Moment hierarchy for a Kitaev–Γ-type model on the hyperoctagon lattice, K = (1, 1, 1), Γ = −0.3

Spins 1/2 with Pauli matrices σ = (X, Y, Z) sit on the infinite hyperoctagon lattice (the cubic three-coordinated net (10,3)-a). Its 3D cell has eight sites (A1 to A4, B1 to B4), and B1(1,1,0) is B1 shifted by (1,1,0) cells. Each cell's twelve bonds form three symmetry classes:
class 1, K₁ = 1: x-bonds A1–B1, A2–B2, A3–B3, A4–B4; y-bonds A1–B2, A2–B1(1,1,0), A3–B4, A4–B3(−1,−1,0) (making chains)
class 2, K₂ = 1: z-bonds A1–A4(0,0,−1), A2–A3 (making dimers)
class 3, K₃ = 1: z-bonds B1–B2(0,−1,0), B3–B4(0,1,0) (making dimers)
H = Σ K σᵞᵢσᵞⱼ + Γ Σ (σᵅᵢσᵝⱼ + σᵝᵢσᵅⱼ) counts each bond once, with Γ = −0.3. Here γ is the bond's own axis, and α and β are the other two. Bound the ground-state energy per site, e.

Bounds and proved ranges are rounded outwards (lower ends down, upper ends up). Gaps and percentages come from the printed numbers.

Let k₁, k₂, k₃ be the means of ⟨σᵞσᵞ⟩ over each class and g₁, g₂, g₃ those of ⟨σᵅσᵝ + σᵝσᵅ⟩ over each class. Then e = k₁ + 0.25 k₂ + 0.25 k₃ − 0.3 g₁ − 0.075 g₂ − 0.075 g₃. A symmetry that permutes the bonds' axes permutes X, Y and Z with them, by a rotation that includes time reversal if the permutation is odd. One bond is diagonal in Bell states, with levels −1, −1, 1.6, 0.4. Term by term, e ≥ −(3/2) × 1 = −1.5000.

Any state bounds e from above. These repeat a unit along the given cell vectors, perhaps with commuting or disjoint gates on top, so that interval arithmetic can evaluate them on the infinite lattice.
optimized unit | repeated by | e ≤
16 unentangled spins | (1,0,0) (0,1,0) (0,0,2) | −0.7473
16 spins with 24 commuting gates exp(−iθSᶻSᶻ), one a bond, in local axes | (1,0,0) (0,1,0) (0,0,2) | −0.8336
one 16-site and one 8-site cluster | (1,2,−1) (1,0,0) (0,1,1) | −0.8156
one 16-site cluster joined by two 4-site, two 3-site and one 2-site gate | (1,0,0) (0,1,0) (0,0,2) | −0.8460

The matrix ⟨P†Q⟩ over any list of operators is positive semidefinite in every state. A ground state averaged over symmetries keeps its energy, so entries can be equated under translations and 8 point operations, and many vanish or coincide by spin symmetries and time reversal. Optimizing over the remaining entries, or moments, is a semidefinite program, whose dual certificate is verified in interval arithmetic. Lists are centred on A1 and B1, with 1 included, and reach is the sum of an operator's sites' distances from the centre, in bonds. For example, with A1, B1, B2, A4(0,0,−1) as sites 0 to 3, the matrix's real part includes
P \ Q | X₀ | X₁ | Y₃ | iZ₀Y₂ | iZ₀Z₁
X₀ | 1 | k₁ | (1/2)g₂ | k₁ | ⟨Y₀Z₁⟩
X₁ | k₁ | 1 | ⟨X₁Y₃⟩ | 0 | ⟨Z₀Y₁⟩
Y₃ | (1/2)g₂ | ⟨X₁Y₃⟩ | 1 | 0 | 0
iZ₀Y₂ | k₁ | 0 | 0 | 1 | ⟨Z₁Y₂⟩
iZ₀Z₁ | ⟨Y₀Z₁⟩ | ⟨Z₀Y₁⟩ | 0 | ⟨Z₁Y₂⟩ | 1

rung | operators added (how many at each centre) | moments | e ≥ | relative gap to −0.8460 | seconds
1 | X, Y, Z to reach 1 (12+12); H's own bond strings to reach 1 (9+9) | 47 | −1.0255 | 21% | <0.1
2 | X, Y, Z to reach 2 (30+30) | 221 | −1.0255 | 21% | <0.1
3 | other Pauli strings on bonds to reach 1 (18+18) | 221 | −0.9673 | 14% | <0.1
4 | products of spins two steps apart to reach 2 (81+81) | 1295 | −0.9527 | 13% | 1
5 | three-spin products to reach 2 (81+81) | 1295 | −0.9495 | 12% | 1
6 | H's own bond strings to reach 5 (63+63) | 4884 | −0.9333 | 10% | 33
Three-spin products live on connected triples.

Starting from rung 5's −0.9495, each group of operators is either dropped or extended by one shell:
operators | e ≥ if dropped | next reach (how many) | moments | e ≥ if extended
X, Y, Z | −0.9495 | not run | – | –
H's own bond strings | −0.9495 | 3 (27+27) | 2219 | −0.9438
other Pauli strings on bonds | −0.9495 | not run | – | –
products of spins two steps apart | −0.9633 | not run | – | –
three-spin products | −0.9527 | not run | – | –
Dropping products of spins two steps apart costs most, 0.0138 or 13% of that rung's gap. Adding other Pauli strings on bonds gained 0.0582 at first, but none of that is lost by dropping them now.

Rung 6 raises the −1.5000 found by hand to −0.9333, with a separate certificate that isn't printed. So −0.9333 ≤ e ≤ −0.8460, which is 0.0987 to 0.1860 below the unentangled state's −0.7473. Diagonalizing 16 sites with periods (1,0,0) (0,1,0) (0,0,2) gives an uncertified −0.8511. Minimizing and maximizing a mean under rung 5 and e ≤ −0.8460 bounds it too.
symmetry-averaged mean | rung 6, uncertified | best trial state | proved range
k₁ | −0.510 | −0.460 | −0.689 to −0.251
k₂ | −0.510 | −0.545 | −0.889 to 0.208
k₃ | −0.510 | −0.350 | not run
g₁ | 0.374 | 0.322 | not run
g₂ | 0.374 | 0.353 | not run
g₃ | 0.374 | 0.526 | −0.591 to 1.170

At other values of Γ, rung 5 and a state with commuting gates, its repeating unit and angles chosen afresh for each row, give these bounds, beside some of the rung's uncertified means:
Γ | e ≥ | e ≤ | relative gap | g₁ | g₂ | g₃
−0.9 | −1.4027 | −1.3003 | 7.9% | 0.63 | 0.63 | 0.63
−0.7 | −1.2245 | −1.1246 | 8.9% | 0.56 | 0.56 | 0.56
−0.5 | −1.0709 | −0.9674 | 11% | 0.46 | 0.46 | 0.46
−0.1 | −0.8766 | −0.7329 | 20% | 0.14 | 0.14 | 0.14
0.1 | −0.8766 | −0.7570 | 16% | −0.14 | −0.14 | −0.14
0.5 | −1.0709 | −1.0305 | 3.9% | −0.46 | −0.46 | −0.46